Beyond T2 with three-electron density matrices: furazan (C₂H₂N₂O) with C–H at 2.1 Å, (8e, 8o)

The model geometry is planar C2v, with these bond lengths in Å: C1–C2 1.42; C1–N2, C2–N1 1.30; each N–O 1.33; C1–H1, C2–H2 1.07. Angles: N2–C1–C2 108°, H1–C1–C2 130°. From there C1–H1 and C2–H2 are set to 2.1 Å, the pieces moving rigidly. H is the Coulomb Hamiltonian of 8 electrons in the 8 natural orbitals of a ¹A₁ CASSCF/6-31G solution, with 14 inner orbitals (7 a₁, 1 a₂, 1 b₁, 5 b₂) kept full. This finite model is defined by its integrals in double precision, and its lower bounds say nothing about the continuum.

Orbitals (C2v labels; main atomic weights):
1 (a₁): σ(C1–C2); C 2p 62%, C 2s 34%
2 (b₁): π(C1–C2); C 2p 76%, N 2p 15%
3 (a₁): σ(C–H); C 2p 44%, H 1s 43%
4 (b₂): σ(C–H); H 1s 49%, C 2p 34%
5 (a₁): σ*(C–H); H 1s 57%, C 2p 30%
6 (b₂): σ*(C–H); H 1s 51%, C 2p 29%
7 (a₂): π*(C–C, C–N); C 2p 75%, N 2p 21%
8 (b₂): σ*(C1–C2); C 2p 66%, C 2s 29%

The determinant Φ with occupations |22220000⟩ lies at −259.9830 hartree. E is H's lowest singlet eigenvalue, in millihartree (mEh) from there, and −E will be called the correlation energy. How much of the gap that the two-electron conditions leave do the four three-electron conditions close, and which of them matter?

Energy bounds are rounded outwards (lower ones down, upper ones up). The gaps and percentages that follow come from the printed numbers, except the last sentence's shares, which are rounded to add up to 100%.

⟨H⟩ is linear in the one- and two-electron density matrices (the moments), so its minimum under conditions that every state obeys is a lower bound, here certified in interval arithmetic. The minimizing moments are called the optimum. With annihilators a, occupations n = a†a and their total N, ⟨B†B⟩ ≥ 0 for any linear combination B of monomials aa (D), a†a† (Q) or a†a (G). For aaa (T1) or a†aa (T2), the three-electron terms cancel in ⟨B†B + BB†⟩ ≥ 0. The moments are spin-invariant, and obey the sum rules ⟨X(N − 8)⟩ = ⟨XS_z⟩ = 0 for X = 1 or a†a.

Full CI (480 ¹A₁ functions) gives a state Ψ with the leading weights |22220000⟩ 0.738, |22111100⟩ 0.107, |22202000⟩ 0.032, |22022000⟩ 0.029, |22200200⟩ 0.029, |22020200⟩ 0.020. Ψ proves E ≤ −187.9891 and is numerically exact, so a lower bound's gap to that is its own slack. With two-electron moments alone:
conditions | E ≥ | gap | gap over −E | seconds
DQG | −199.11 | 11.1209 | 5.9% | 0.1
DQG+T1 | −192.60 | 4.6109 | 2.5% | 0.2
DQG+T1+T2 | −188.590 | 0.6009 | 0.32% | 1.4

T1 and T2 each ask only that a sum of two squares be positive. With three-electron moments as further unknowns, each square can be held positive alone: ⟨B†B⟩ ≥ 0 for B of type aaa (D3) and a†a†a† (Q3), which add up to T1, and a†aa (E3) and a†a†a (F3), which add up to T2. The sum rules, now also with X = a†a†aa, tie the 56 electron triples to the 28 pairs. The unknowns grow from 334 to 4,418, and the new conditions are matrices of these sizes, by spatial symmetry.
operators | a₁ | a₂ | b₁ | b₂
D3, Q3, spin 1/2 | 47 | 37 | 37 | 47
D3, Q3, spin 3/2 | 13 | 15 | 15 | 13
E3, F3, spin 1/2 | 144 | 112 | 112 | 144
E3, F3, spin 3/2 | 60 | 52 | 52 | 60

Each line below adds some of them to DQG+T1+T2. An eigenvalue is the least value of a condition's mean square over B with coefficients of norm 1, and the last column has those below −10⁻⁵ of the conditions left out, at the optimum found. That optimum is uncertified. Its three-electron moments do not enter ⟨H⟩ and need not be unique, so one violated inequality can sometimes be mended at no cost, even where the whole condition cannot.
added | E ≥ | gap over −E | share of the DQG+T1+T2 gap closed | seconds | eigenvalues
D3 and Q3 | −188.588 | 0.32% | 0.3% | 79 | E3 −0.0063, F3 −0.0056
E3 | −188.244 | 0.14% | 58% | 78 | D3 −0.00004, Q3 −0.0012, F3 −0.0014
F3 | −188.244 | 0.14% | 58% | 77 | D3 −0.0013, Q3 −0.00003, E3 −0.0014
E3 and F3 | −188.0901 | 0.054% | 83% | 60 | D3 −0.00004, Q3 −0.00003
all four | −188.0874 | 0.052% | 84% | 64 | –

With D3 and Q3, the optimum violates E3, for example on orbitals 1 [σ(C1–C2)], 2 [π(C1–C2)], 3 [σ(C–H)], 5, 6 [σ*(C–H)] and 7 [π*(C–C, C–N)]. Take B₁ = a†₁↑a₇↑a₃↑, B₂ = a†₂↑a₆↑a₅↑ and B₃ = a†₁↓a₇↓a₃↑.
rounded mean of | Ψ | optimum
B₁†B₁ = (1−n₁↑)n₃↑n₇↑ = n₃↑n₇↑ − n₁↑n₃↑n₇↑ | 0.0015 | 0.0013
B₂†B₂ = (1−n₂↑)n₅↑n₆↑ | 0.0005 | 0.0011
B₃†B₃ = (1−n₁↓)n₃↑n₇↓ | 0.0014 | 0.0009
B₁†B₂ = a†₃↑a†₇↑a₁↑a†₂↑a₆↑a₅↑ = −a†₂↑a†₃↑a†₇↑a₆↑a₅↑a₁↑ | 0.0000 | 0.0002
B₁†B₃ = −n₃↑a†₁↓a†₇↑a₇↓a₁↑ | −0.0010 | −0.0013
B₂†B₃ = a†₅↑a†₆↑a₂↑a†₁↓a₇↓a₃↑ = −a†₁↓a†₅↑a†₆↑a₇↓a₃↑a₂↑ | 0.0000 | 0.0011
For B = B₁ − B₂ + B₃, the last column gives ⟨B†B⟩ = 0.0013 + 0.0011 + 0.0009 − 2×0.0002 − 2×0.0013 − 2×0.0011 = −0.0019, against 0.0014 in Ψ. T2 lets this pass, because the optimum's ⟨BB†⟩ is about 0.99, which makes up for it. Imposing this 3×3 block alone gains next to nothing.

With E3, the optimum violates F3, for example on orbitals 1 [σ(C1–C2)], 2 [π(C1–C2)], 3, 4 [σ(C–H)], 5, 6 [σ*(C–H)], 7 [π*(C–C, C–N)] and 8 [σ*(C1–C2)]. Take B₁ = a†₇↑a†₈↑a₆↓, B₂ = a†₃↑a†₆↑a₂↓, B₃ = a†₄↑a†₅↑a₂↓ and B₄ = a†₁↑a†₂↑a₆↓.
rounded mean of | Ψ | optimum
B₁†B₁ = n₆↓(1−n₇↑)(1−n₈↑) = n₆↓ − n₆↓n₇↑ − n₆↓n₈↑ + n₆↓n₇↑n₈↑ | 0.11918 | 0.11913
B₂†B₂ = n₂↓(1−n₃↑)(1−n₆↑) | 0.05845 | 0.05856
B₃†B₃ = n₂↓(1−n₄↑)(1−n₅↑) | 0.05797 | 0.05804
B₄†B₄ = (1−n₁↑)(1−n₂↑)n₆↓ | 0.00019 | 0.00026
B₁†B₂ = a†₆↓a₈↑a₇↑a†₃↑a†₆↑a₂↓ = a†₃↑a†₆↑a†₆↓a₈↑a₇↑a₂↓ | 0.00011 | 0.00015
B₁†B₃ = a†₆↓a₈↑a₇↑a†₄↑a†₅↑a₂↓ = a†₄↑a†₅↑a†₆↓a₈↑a₇↑a₂↓ | 0.00000 | 0.00000
B₁†B₄ = n₆↓a†₁↑a†₂↑a₈↑a₇↑ | −0.00371 | −0.00378
B₂†B₃ = n₂↓a†₄↑a†₅↑a₆↑a₃↑ | 0.05753 | 0.05762
B₂†B₄ = a†₂↓a₆↑a₃↑a†₁↑a†₂↑a₆↓ = a†₁↑a†₂↑a†₂↓a₆↓a₆↑a₃↑ | 0.00000 | −0.00047
B₃†B₄ = a†₂↓a₅↑a₄↑a†₁↑a†₂↑a₆↓ = a†₁↑a†₂↑a†₂↓a₆↓a₅↑a₄↑ | 0.00000 | 0.00016
For B = B₁ + 8B₂ − 8B₃ + 19B₄, the last column gives ⟨B†B⟩ = 0.11913 + 64×0.05856 + 64×0.05804 + 361×0.00026 + 16×0.00015 − 16×0.00000 − 38×0.00378 − 128×0.05762 − 304×0.00047 − 304×0.00016 = −0.03273, against 0.13559 in Ψ. T2 lets this pass, because the optimum's ⟨BB†⟩ is about 308, which makes up for it. Imposing this 4×4 block alone gains next to nothing.

With F3, the optimum violates E3, for example on orbitals 1 [σ(C1–C2)], 2 [π(C1–C2)], 3, 4 [σ(C–H)], 5, 6 [σ*(C–H)], 7 [π*(C–C, C–N)] and 8 [σ*(C1–C2)]. Take B₁ = a†₄↑a₂↑a₁↑, B₂ = a†₇↓a₅↑a₃↓, B₃ = a†₇↓a₆↑a₄↓ and B₄ = a†₄↑a₈↑a₇↑.
rounded mean of | Ψ | optimum
B₁†B₁ = n₁↑n₂↑(1−n₄↑) = n₁↑n₂↑ − n₁↑n₂↑n₄↑ | 0.132820 | 0.133180
B₂†B₂ = n₃↓n₅↑(1−n₇↓) | 0.061980 | 0.062134
B₃†B₃ = n₄↓n₆↑(1−n₇↓) | 0.050572 | 0.050277
B₄†B₄ = (1−n₄↑)n₇↑n₈↑ | 0.000190 | 0.000294
B₁†B₂ = a†₁↑a†₂↑a₄↑a†₇↓a₅↑a₃↓ = a†₁↑a†₂↑a†₇↓a₅↑a₄↑a₃↓ | 0.000004 | 0.000012
B₁†B₃ = a†₁↑a†₂↑a₄↑a†₇↓a₆↑a₄↓ = −a†₁↑a†₂↑a†₇↓a₆↑a₄↓a₄↑ | −0.000050 | −0.000075
B₁†B₄ = (1−n₄↑)a†₁↑a†₂↑a₈↑a₇↑ | −0.003862 | −0.004078
B₂†B₃ = (1−n₇↓)a†₃↓a†₅↑a₆↑a₄↓ | 0.054593 | 0.054480
B₂†B₄ = a†₃↓a†₅↑a₇↓a†₄↑a₈↑a₇↑ = −a†₃↓a†₄↑a†₅↑a₈↑a₇↓a₇↑ | 0.000000 | −0.000137
B₃†B₄ = a†₄↓a†₆↑a₇↓a†₄↑a₈↑a₇↑ = a†₄↑a†₄↓a†₆↑a₈↑a₇↓a₇↑ | −0.000013 | 0.000659
For B = B₁ + 6B₂ − 7B₃ + 23B₄, the last column gives ⟨B†B⟩ = 0.133180 + 36×0.062134 + 49×0.050277 + 529×0.000294 + 12×0.000012 + 14×0.000075 − 46×0.004078 − 84×0.054480 − 276×0.000137 − 322×0.000659 = −0.023621, against 0.184108 in Ψ. T2 lets this pass, because the optimum's ⟨BB†⟩ is about 446, which makes up for it. Imposing this 4×4 block alone gains next to nothing.

The optima can be compared with Ψ. In this selection, n with no arrow counts both spins, and S is an orbital's spin.
rounded mean of | Ψ | all four | DQG+T1+T2 | DQG
n₁ | 1.979 | 1.979 | 1.978 | 1.974
n₂ | 1.971 | 1.970 | 1.970 | 1.956
n₃ | 1.751 | 1.751 | 1.751 | 1.751
n₄ | 1.728 | 1.728 | 1.727 | 1.720
n₅ | 0.272 | 0.273 | 0.274 | 0.284
n₆ | 0.250 | 0.250 | 0.250 | 0.255
n₇ | 0.029 | 0.030 | 0.030 | 0.038
n₈ | 0.019 | 0.019 | 0.020 | 0.023
a†₅↑a†₅↓a₄↓a₄↑ | −0.176 | −0.176 | −0.176 | −0.182
a†₅↑a†₅↓a₃↓a₃↑ | −0.170 | −0.170 | −0.170 | −0.162
a†₆↑a†₆↓a₄↓a₄↑ | −0.170 | −0.170 | −0.170 | −0.173
S₃·S₄ | −0.082 | −0.082 | −0.082 | −0.077
S₄·S₆ | −0.006 | −0.006 | −0.006 | −0.013

So −188.0874 ≤ E ≤ −187.9891. The three-electron conditions divide the gap by about 0.6009/0.0983 = 6.1, for 46 times the run time. What is left is the sum of the certificate's squares in Ψ. In the one found, before rounding, F3 holds 49%, E3 holds 47% and the others 4%.